Bazley's bounds for two electrons on a sphere

Two electrons on the surface of a sphere in ℝ³ have H = −½(∇₁² + ∇₂²) + V, with V = 10/r along the chord r, for unit radius. For a radius of 10 bohr the energy is E/100 hartree. E is the lowest level of symmetry ¹D°, whose states are functions of r times (x₁y₂ − x₂y₁)(z₁ − z₂) + (x₁z₂ − x₂z₁)(y₁ − y₂).

Bounds are rounded outwards (lower ones down, upper ones up). Gaps come from the printed numbers.

Write the state as f(r) times the free state with orbital momenta 1 and 2. On f, H = 4 + K + V, and means ⟨…⟩ have the weight r⁵(4 − r²) on [0, 2]. Here Krᵏ = ¼k(k + 8) rᵏ − k(k + 4) rᵏ⁻², so Kr² = −12 + 5r² and Kr⁴ = −32r² + 12r⁴. ⟨Krᵏ⟩ = 0 and ⟨r⟩ = 32/21 give ⟨r⁻¹⟩ = 24/35, ⟨r²⟩ = 12/5, ⟨r³⟩ = 128/33, ⟨r⁴⟩ = 32/5, ⟨r⁵⟩ = 1536/143, ⟨r⁶⟩ = 128/7, ⟨r⁷⟩ = 2048/65, ⟨r⁸⟩ = 384/7 and ⟨r⁹⟩ = 8192/85.

K has eigenfunctions f₀ = 1, f₁ = 1 − (5/12)r² and f₂ = 1 − r² + (7/32)r⁴, at 0, 5 and 12, and ⟨f₁²⟩ = ⟨1 − (5/6)r² + (25/144)r⁴⟩ = 1 − 2 + 10/9 = 1/9 and ⟨f₂²⟩ = ⟨1 − 2r² + (23/16)r⁴ − (7/16)r⁶ + (49/1024)r⁸⟩ = 1 − 24/5 + 46/5 − 8 + 21/8 = 1/40. If P projects on the first n, Schwarz's inequality gives Bazley's V ≥ P(PV⁻¹P)⁻¹P. K plus this smaller operator is an n × n matrix with all other levels untouched, so its levels are lower bounds. V⁻¹ = r/10 needs
⟨f₀|r|f₀⟩ = ⟨r⟩ = 32/21
⟨f₀|r|f₁⟩ = ⟨r − (5/12)r³⟩ = 32/21 − 160/99 = −64/693
⟨f₁|r|f₁⟩ = ⟨r − (5/6)r³ + (25/144)r⁵⟩ = 32/21 − 320/99 + 800/429 = 128/819
⟨f₀|r|f₂⟩ = ⟨r − r³ + (7/32)r⁵⟩ = 32/21 − 128/33 + 336/143 = −16/3003
⟨f₁|r|f₂⟩ = ⟨r − (17/12)r³ + (61/96)r⁵ − (35/384)r⁷⟩ = 32/21 − 544/99 + 976/143 − 112/39 = −160/9009
⟨f₂|r|f₂⟩ = ⟨r − 2r³ + (23/16)r⁵ − (7/16)r⁷ + (49/1024)r⁹⟩ = 32/21 − 256/33 + 2208/143 − 896/65 + 392/85 = 2888/85085.
Normalized, V⁻¹ ≈ [[0.1524, −0.02771, −0.003370], [−0.02771, 0.1407, −0.03370], [−0.003370, −0.03370, 0.1358]], which is inverted before rounding.
n = 1 gives the level 10/(32/21) ≈ 6.563, but f₁ stays at 5, so only E − 4 ≥ 5.
For n = 2, inverting and adding K gives [[6.8063, 1.3406], [1.3406, 12.3734]], with lowest eigenvalue 9.58985 − √(2.78355² + 1.3406²) ≈ 6.500 < 12, so E − 4 ≥ 6.500.
For n = 3, inverting and adding K gives [[6.843, 1.476, 0.536], [1.476, 12.877, 1.992], [0.536, 1.992, 19.873]], with lowest eigenvalue 6.501 < 21, so E − 4 ≥ 6.500.

From above, ⟨1/r − (5/12)r⟩ = 24/35 − 40/63 = 16/315 and ⟨1/r − (5/6)r + (25/144)r³⟩ = 24/35 − 80/63 + 200/297 = 928/10395 give the Ritz matrix [[6.857, 1.524], [1.524, 13.035]], with lowest eigenvalue 9.946 − √(3.089² + 1.524²) ≈ 6.502. Here are the bounds on E − 4, with gaps relative to V's shift of this level, about 6.50.
n | lower | upper | gap
1 | 5.000 | 6.858 | 29%
2 | 6.5002 | 6.5018 | 0.025%
4 | 6.50071 | 6.50088 | 0.0026%
8 | 6.5008133 | 6.5008227 | 0.00014%
16 | 6.50082056 | 6.50082096 | 6.2×10⁻⁶%
32 | 6.500820905 | 6.500820920 | 2.3×10⁻⁷%
Even functions miss the cusp f′(0)/f(0) = 2. Inner projections and Rayleigh–Ritz on 4 powers of r, odd ones included (10 ms), give 6.500820906 ≤ E − 4 ≤ 6.500820925. Altogether 10.500820906 ≤ E ≤ 10.500820920.